Envelope bounds from Coulomb and oscillator tangents

A particle in three dimensions has H = −∇² + V with V = 8 ln r − 4/(r + 2) + ln(r + 2) (ħ²/2m = 1). E(n, ℓ) is the level with n radial nodes and angular momentum ℓ. Enclose E(0, 0), E(0, 1) and E(1, 0).

Bounds are rounded outwards (lower ones down, upper ones up). Percentage gaps come from the rounded numbers as printed.

Here V′ = 8/r + 1/(r + 2) + 4/(r + 2)², and
  (r²V′)′ = 8 + 16r/(r + 2)³ + r(r + 4)/(r + 2)² ≥ 0
  (V′/r)′ = −16/r³ − 4(3r + 2)/(r²(r + 2)³) − 2(r + 1)/(r²(r + 2)²) ≤ 0
So V is convex in −1/r and concave in r². It lies above each tangent A − Z/r, with levels A − Z²/(2n + 2ℓ + 2)², and below each tangent B + ω²r², with levels B + ω(4n + 2ℓ + 3).

E(0, 0). The best Coulomb contact solves r³V′ = 2, near r = 0.485. At r = 1/2, Z = r²V′ = 213/50 and A = V + rV′ = 173/25 − 8 ln 2 + ln(5/2), so E ≥ 173/25 − 8 ln 2 + ln(5/2) − (213/100)² > −2.3. For the oscillator r³V′ = 9/2 near 0.721. At r = 2/3, ω² = V′/(2r) = 621/64 and B = V − rV′/2 = −93/16 + 8 ln(2/3) + ln(8/3), so E ≤ −93/16 + 8 ln(2/3) + ln(8/3) + 3√(621/64) < 1.3.

E(0, 1). The best Coulomb contact solves r³V′ = 8, near r = 0.956. At r = 1, Z = r²V′ = 79/9 and A = V + rV′ = 67/9 + ln 3, so E ≥ 67/9 + ln 3 − (79/36)² = 3407/1296 + ln 3 > 3.7. For the oscillator r³V′ = 25/2 near 1.19. At r = 4/3, ω² = V′/(2r) = 999/400 and B = V − rV′/2 = −141/25 + 8 ln(4/3) + ln(10/3), so E ≤ −141/25 + 8 ln(4/3) + ln(10/3) + 5√(999/400) < 5.8.

E(1, 0). The best Coulomb contact solves r³V′ = 8, near r = 0.956. At r = 1, Z = r²V′ = 79/9 and A = V + rV′ = 67/9 + ln 3, so E ≥ 67/9 + ln 3 − (79/36)² = 3407/1296 + ln 3 > 3.7. For the oscillator r³V′ = 49/2 near 1.65. At r = 3/2, ω² = V′/(2r) = 874/441 and B = V − rV′/2 = −549/98 + 8 ln(3/2) + ln(7/2), so E ≤ −549/98 + 8 ln(3/2) + ln(7/2) + 7√(874/441) < 8.8.

The bounds, and their gap as a share of the state's kinetic energy, are
level | lower | upper | numerical (uncertified) | kinetic energy (uncertified) | gap
E(0, 0) | −2.3 | 1.3 | −0.50 | 4.30 | 84%
E(0, 1) | 3.7 | 5.8 | 4.67 | 4.40 | 48%
E(1, 0) | 3.7 | 8.8 | 6.53 | 4.43 | 115%